A trion with unlike holes: a lower bound from the local energy, built term by term

Particles 1, 2 and 3 move with masses 20, 400 and 1 and charges 1, 1 and −1, and their centre of mass is at rest. The distances of 1 and 2 from 3 are a and b, and from each other u. Throughout, ∇² stands for Σ∇ᵢ²/mᵢ and ∇f·∇g for Σ∇ᵢf·∇ᵢg/mᵢ, summed over the moving particles. E is the ground-state energy. In units with ħ = 1, in which the Coulomb energy of unit charges at unit distance is 1,
  H = −∇²/2 + V, with V = −1/a − 1/b + 1/u.
A large variational calculation gives E ≈ −0.55808 (computed), and the continuum starts at −200/401. The task is to prove a lower bound without a basis set.

The configurations are |a − b| ≤ u ≤ a + b. The cosines of the triangle's angles at 1, 2 and 3 are c₁ = (a² + u² − b²)/(2au), c₂ = (b² + u² − a²)/(2bu) and c = (a² + b² − u²)/(2ab). The lowest state is unique and has no nodes, so it is a function of a, b and u. With Δ = ∇²,
  |∇a|² = 21/20, |∇b|² = 401/400, |∇u|² = 21/400, ∇a·∇b = c, ∇a·∇u = c₁/20, ∇b·∇u = c₂/400, Δa = 21/(10a), Δb = 401/(200b), Δu = 21/(200u).

The local energy of φ = exp(−S) is
  W = Hφ/φ = V + ΔS/2 − |∇S|²/2.
For any state ψ of this form, integration by parts gives ⟨ψ|H − W|ψ⟩ = ∫|∇ψ − ψ∇φ/φ|²/2 ≥ 0, so E ≥ inf W (Barta's inequality). Here S must be finite inside the region. It may have cusps, but no kink across a surface, which would add a delta function to W. W is concave in the coefficients of S, so optimizing them is a convex problem with one constraint for each configuration, and only a few constraints are active. Adding a multiple of f to S changes W at the rate Δf/2 − ∇S·∇f. It can raise the best bound by at most its coefficient times the sum of these rates, weighted by the active constraints' Lagrange multipliers. Limits are for ε → 0⁺. Where W diverges, the constraint is that its leading coefficient is not negative, and the rates are those of that coefficient. The rates use the printed coefficients. Multipliers and optimized values are only computed. The multipliers add up to 1, apart from those where W diverges, and negligible ones are left out. “Proved” means that W ≥ the bound, with its denominators cleared, was verified rigorously for all configurations by Bernstein subdivision. Proved bounds are rounded down, and the gaps and their percentages come from the bounds and E as printed.

Start with S = αa + βb + γu, for which
  W = (21α − 20)/(20a) + (401β − 400)/(400b) + (21γ + 400)/(400u) − 21α²/40 − 401β²/800 − 21γ²/800 − αβc − αγc₁/20 − βγc₂/400.
With γ = 0, β = 1 and α = 0.96, E ≥ −1.95 is proved, which leaves a gap of 1.4 to the computed E.
At the optimum, the active constraints are:
  (1) a = 1/ε + 2, b = 2, u = 1/ε (particle 1 far away, in line on the same side of 3): W → −21α²/40 − αβ − αγ/20 − 401β²/800 + βγ/400 − 21γ²/800 + 401β/800 − 1/2, multiplier 0.5
  (2) a = 2, b = 1/ε + 2, u = 1/ε (particle 2 far away, in line on the same side of 3): W → −21α²/40 − αβ + αγ/20 − 401β²/800 − βγ/400 − 21γ²/800 + 21α/40 − 1/2, multiplier 0.5
  (3) a = 2 + ε, b = ε, u = 2 (particle 2 at 3, in line on the same side of 3): the coefficient of 1/ε in W, multiplier 1.7
  (4) a = ε, b = 2 + ε, u = 2 (particle 1 at 3, in line on the same side of 3): εW → 1.05α − 1, multiplier 1.7
Constraint (1) lies on a = 1/ε + ℓ, b = ℓ, u = 1/ε for some ℓ, where
  W → (401β − 400)/(400ℓ) − 21(α + 20β/21 + γ/21)²/40 − 421(β − γ)²/16800.

Each new term comes from a scan of simple ones, with constants sized from the variational wave function. Every candidate in turn is added, with all the coefficients roughly optimized, and one is picked by how much of the gap it closes, with a penalty for a long Δf. The other candidates shown are sampled afterwards, favouring those that gain, but leaving out any that beat it or nearly tie. Pairs of the candidates shown are tried too, though some may be skipped. A pair is kept only if it looks clearly better than those tried that include the term picked and have no tiny coefficient. The search also tries dropping a term that it added earlier, or changing any constant in it. These tries are reported only when they are adopted.

Round 1. About 200 candidates are tried for a term δf, including these:
  f = ln(5 + a), Δf = 21/(10a(5 + a)) − 21/(20(5 + a)²).
  f = (b − u)²/(2 + b + u).
  f = ab/(1 + a + b), Δf = 401a/(200b(1 + a + b)) + 21b/(10a(1 + a + b)) + 2c/(1 + a + b) − a(401 + 200c)/(100(1 + a + b)²) − b(21 + 10c)/(5(1 + a + b)²) + ab(821 + 800c)/(200(1 + a + b)³).
  f = ln(30 + b² + u²), Δf = (18990 + a² + 231b² + 611u²)/(100(30 + b² + u²)²).
  f = ab/(a + b), Δf = (401a⁴ + 400a³b + 400ab³ − 400abu² + 420b⁴)/(200ab(a + b)³).
  f = b²/(a + u), Δf = 1203/(200(a + u)) − 21b²/(10a(a + u)²) − 21b²/(200u(a + u)²) − b(400c + c₂)/(100(a + u)²) + b²(441 + 40c₁)/(200(a + u)³).
The rates are left out, because not all their weighted sums are reliable.
With all the coefficients optimized again:
  f | best δ | bound
  ln(5 + a) | 0.19 | −1.91
  (b − u)²/(2 + b + u) | no gain (meaning under about 1% of what is left to gain)
  ab/(1 + a + b) | no gain
  ln(30 + b² + u²) | no gain
  ab/(a + b) | 0.25 | −1.47
  b²/(a + u) | −0.17 | −1.67
Some of their pairs, including the one that looked best, as δf + ηg:
  f | g | best δ, η | bound
  ln(5 + a) | ab/(a + b) | 7.8, 0.44 | −1.40
  ab/(1 + a + b) | ab/(a + b) | −1.3, 1.6 | −1.46
  ln(5 + a) | b²/(a + u) | 5.7, −0.40 | −0.94
  ln(30 + b² + u²) | b²/(a + u) | 1.5, −0.17 | −1.67
Keep ln(5 + a) and b²/(a + u), so that S = αa + βb + γu + δ ln(5 + a) + ηb²/(a + u).
With η = −0.4, δ = 5.7, γ = 0.2, β = 1.12 and α = −0.25, E ≥ −0.95 is proved, which leaves a gap of 0.39.
At the optimum, the active constraints are:
  (1) a = 2.48, b = 0.48, u = 2 (in line on the same side of 3): multiplier 0.6
  (2) a = 1.1, b = 1/ε + 1.1, u = 1/ε (particle 2 far away, in line on the same side of 3): multiplier 0.25
  (3) a = 1/ε², b = 1/ε, u = 1/ε² + 1/ε (both far away, in line on opposite sides of 3): W → −21α²/40 + αβ − αγ/20 − 401β²/800 − βγ/400 − 21γ²/800, multiplier 0.15
  (4) a = 0.42ε, b = ε, u = 1.42ε (both at 3, in line on opposite sides of 3): the coefficient of 1/ε in W, multiplier 0.24
Constraint (2) lies on a = ℓ, b = 1/ε + ℓ, u = 1/ε for some ℓ, where
  W → (21α − 21η − 20)/(20ℓ) − 421(β + γ + η)²/16800 + 21δ/(20ℓ(5 + ℓ)) − 21δ/(40(5 + ℓ)²) − 21(α + 20β/21 − γ/21 + 20η/21 + δ/(5 + ℓ))²/40.

Round 2. Try other constants in the term ln(5 + a), written as ln(k + a):
  k = 1: −0.83
  k = 2: −0.81
  k = 10: −1.06
Keep k = 2, so that S = αa + βb + γu + δ ln(2 + a) + ηb²/(a + u).
With η = −0.5, δ = 2, γ = 0.1, β = 1.2 and α = −0.05, E ≥ −0.82 is proved, which leaves a gap of 0.26.
At the optimum, the active constraints are:
  (1) a = 0.62, b = 1.58, u = 1.66 (86° apart as seen from 3): multiplier 0.5292
  (2) a = 2.43, b = 0.54, u = 1.89 (in line on the same side of 3): multiplier 0.33
  (3) a = 1, b = 1/ε + 1, u = 1/ε (particle 2 far away, in line on the same side of 3): multiplier 0.14
  (4) a = 0.05, b = 0.1, u = 0.15 (in line on opposite sides of 3): multiplier 0.0008

Round 3. About 190 candidates are tried for a term ζf, including these:
  f = abu/(20 + a + b + u)².
  f = 1/(10 + b + u), Δf = −401/(200b(10 + b + u)²) − 21/(200u(10 + b + u)²) + (211 + c₂)/(100(10 + b + u)³).
  f = (u − a)²/(5 + b), Δf = −21(u − a)/(5a(5 + b)) + 21(u − a)/(100u(5 + b)) + (441 − 40c₁)/(200(5 + b)) − 401(u − a)²/(200b(5 + b)²) + (400c − c₂)(u − a)/(100(5 + b)²) + 401(u − a)²/(200(5 + b)³).
  f = ln(5 − a + b + u), Δf = −21/(10a(5 − a + b + u)) + 401/(200b(5 − a + b + u)) + 21/(200u(5 − a + b + u)) − (421 − 400c − 20c₁ + c₂)/(200(5 − a + b + u)²).
With all the coefficients optimized again:
  f | rates at (1), (2), (3), (4) | weighted sum | best ζ | bound
  abu/(20 + a + b + u)² | 0.0026, 0.0029, −0.073, 0.00058 | −0.0079 | no gain
  1/(10 + b + u) | 0.00010, −0.0019, 0, −0.10 | −0.00065 | −11 | −0.808
  (u − a)²/(5 + b) | −0.040, −0.067, 2.0, −0.61 | 0.24 | 0.049 | −0.808
  ln(5 − a + b + u) | −0.095, 0.29, 0, −2.0 | 0.044 | 2.8 | −0.737
Keep ln(5 − a + b + u), so that S = αa + βb + γu + δ ln(2 + a) + ηb²/(a + u) + ζ ln(5 − a + b + u).
With ζ = 2.7, η = −0.28, δ = 1.8, γ = −0.1, β = 0.54 and α = 0.47, E ≥ −0.739 is proved, which leaves a gap of 0.18.
At the optimum, the active constraints are:
  (1) a = 0.88, b = 2.92, u = 2.6 (60° apart as seen from 3): multiplier 0.73
  (2) a = 2.25, b = 0.41, u = 1.88 (23° apart as seen from 3): multiplier 0.19
  (3) a = 1.5, b = 1/ε, u = 1/ε + 1.5 (particle 2 far away, in line on opposite sides of 3): multiplier 0.08
  (4) a = 0.27ε, b = ε, u = 1.27ε (both at 3, in line on opposite sides of 3): the coefficient of 1/ε in W, multiplier 0.058
Constraint (3) lies on a = ℓ, b = 1/ε, u = 1/ε + ℓ for some ℓ, where
  W → (21α − 21η − 20)/(20ℓ) − 421(β + γ + η)²/16800 + 21δ/(20ℓ(2 + ℓ)) − 21δ/(40(2 + ℓ)²) − 21(α − 20β/21 + γ/21 − 62η/21 + δ/(2 + ℓ))²/40.

Round 4. About 190 candidates are tried for a term κf, including these:
  f = a(b − u)/(2 + b + u).
  f = u², Δf = 63/200. It makes ε²W → −21κ²/200 at a = 1/ε + 2, b = 2, u = 1/ε, so κ = 0.
  f = ln(2 + a + u), Δf = 21/(10a(2 + a + u)) + 21/(200u(2 + a + u)) − (441 + 40c₁)/(400(2 + a + u)²).
  f = a²/(0.5 + a), Δf = 21(3 + 6a + 4a²)/(5(1 + 2a)³).
  f = ln(10 + a + u), Δf = 21/(10a(10 + a + u)) + 21/(200u(10 + a + u)) − (441 + 40c₁)/(400(10 + a + u)²).
  f = bu/(20 + a + b + u).
  f = au/(2 + a + u), Δf = 21a/(200u(2 + a + u)) + 21u/(10a(2 + a + u)) + c₁/(10(2 + a + u)) − a(21 + 10c₁)/(100(2 + a + u)²) − u(42 + c₁)/(10(2 + a + u)²) + au(441 + 40c₁)/(200(2 + a + u)³).
With all the coefficients optimized again:
  f | rates at (1), (2), (3), (4) | weighted sum | best κ | bound
  a(b − u)/(2 + b + u) | −0.0096, 1.2, 0, 0 | 0.22 | 0.16 | −0.710
  ln(2 + a + u) | −0.023, −0.16, 0, 2.0 | 0.069 | 2.4 | −0.685
  a²/(0.5 + a) | 0.066, −0.83, −0.58, 0 | −0.16 | −0.14 | −0.726
  ln(10 + a + u) | −0.0051, −0.065, 0, 0.39 | 0.0065 | 2.4 | −0.726
  bu/(20 + a + b + u) | −0.048, 0.077, 0.47, 0 | 0.017 | 0.46 | −0.733
  au/(2 + a + u) | −0.093, −0.20, −0.66, 0 | −0.16 | −0.71 | −0.693
Keep ln(2 + a + u), so that S = αa + βb + γu + δ ln(2 + a) + ηb²/(a + u) + ζ ln(5 − a + b + u) + κ ln(2 + a + u).
With κ = 2.4, ζ = 4.4, η = −0.2, δ = −0.1, γ = −0.9, β = 0.25 and α = 0.82, E ≥ −0.688 is proved, which leaves a gap of 0.13.
At the optimum, the active constraints are:
  (1) a = 2.98, b = 0.84, u = 2.64 (58° apart as seen from 3): multiplier 0.53
  (2) a = 0.62, b = 1.93, u = 1.81 (70° apart as seen from 3): multiplier 0.4
  (3) a = 1/ε, b = 0.41, u = 1/ε + 0.41 (particle 1 far away, in line on opposite sides of 3): multiplier 0.05
  (4) a = 1/ε, b = 1/ε², u = 1/ε² + 1/ε (both far away, in line on opposite sides of 3): multiplier 0.02
  (5) a = ε, b = 1/ε + ε, u = 1/ε (particle 1 at 3, particle 2 far away, in line on the same side of 3): εW → 1.05α + 0.525δ − 1.05η − 1, multiplier 0.016
Constraint (3) lies on a = 1/ε, b = ℓ, u = 1/ε + ℓ for some ℓ, where
  W → (401β − 400)/(400ℓ) + 401ζ/(400ℓ(5 + 2ℓ)) − 401ζ/(200(5 + 2ℓ)²) − 21(α − 20β/21 + γ/21 − 40ζ/(21(5 + 2ℓ)))²/40 − 421(β + γ + 2ζ/(5 + 2ℓ))²/16800.

Round 5. The term ln(2 + a) now adds little, as the others alone can reach −0.687.
Drop it, so that S = αa + βb + γu + ηb²/(a + u) + ζ ln(5 − a + b + u) + κ ln(2 + a + u).
With κ = 2.2, ζ = 4.4, η = −0.2, γ = −0.8, β = 0.26 and α = 0.83, E ≥ −0.691 is proved, which leaves a gap of 0.13.
At the optimum, the active constraints are:
  (1) a = 2.98, b = 0.84, u = 2.64 (58° apart as seen from 3): multiplier 0.532
  (2) a = 0.63, b = 1.91, u = 1.8 (70° apart as seen from 3): multiplier 0.41
  (3) a = 1/ε, b = 0.4, u = 1/ε + 0.4 (particle 1 far away, in line on opposite sides of 3): multiplier 0.05
  (4) a = 1/ε, b = 1/ε², u = 1/ε² + 1/ε (both far away, in line on opposite sides of 3): multiplier 0.008

Round 6. About 190 candidates are tried for a term δf, including these:
  f = ln(10 + (a − b)²), Δf = 21(a − b)/(5a(10 + (a − b)²)) − 401(a − b)/(100b(10 + (a − b)²)) + (821 − 800c)/(200(10 + (a − b)²)) + (800c − 821)(a − b)²/(100(10 + (a − b)²)²).
  f = u/(1 + a + b), Δf = 21/(200u(1 + a + b)) − (20c₁ + c₂)/(200(1 + a + b)²) − 21u/(10a(1 + a + b)²) − 401u/(200b(1 + a + b)²) + u(821 + 800c)/(200(1 + a + b)³).
  f = (a − b)/(3 + u), Δf = 21/(10a(3 + u)) − 401/(200b(3 + u)) − 21(a − b)/(200u(3 + u)²) + (c₂ − 20c₁)/(200(3 + u)²) + 21(a − b)/(200(3 + u)³).
One more from the sample is left out, because its weighted sum of rates is unreliable.
With all the coefficients optimized again:
  f | rates at (1), (2), (3), (4) | weighted sum | best δ | bound
  ln(10 + (a − b)²) | −0.13, −0.095, 0, 0 | −0.11 | −0.36 | −0.659
  u/(1 + a + b) | 0.13, 0.072, 0, 0 | 0.099 | 0.57 | −0.648
  (a − b)/(3 + u) | −0.097, 0.17, 0, 0 | 0.018 | 0.91 | −0.678
Keep u/(1 + a + b), so that S = αa + βb + γu + ηb²/(a + u) + ζ ln(5 − a + b + u) + κ ln(2 + a + u) + δu/(1 + a + b).
With δ = 0.6, κ = 3, ζ = 4.2, η = −0.21, γ = −1.2, β = 0.34 and α = 0.75, E ≥ −0.653 is proved, which leaves a gap of 0.095.
The search went further, but those steps are left out, as each gained little or was not proved.

In all, S = 0.75a + 0.34b − 1.2u − 0.21b²/(a + u) + 4.2 ln(5 − a + b + u) + 3 ln(2 + a + u) + 0.6u/(1 + a + b)
gives E ≥ −0.653. The gap is 6.8% of the first one, and 160% of the binding energy. Optimized, all the terms give −0.648, and leaving out one that was added earlier would give:
  without b²/(a + u): −0.80
  without ln(5 − a + b + u): −1.03
  without ln(2 + a + u): −1.67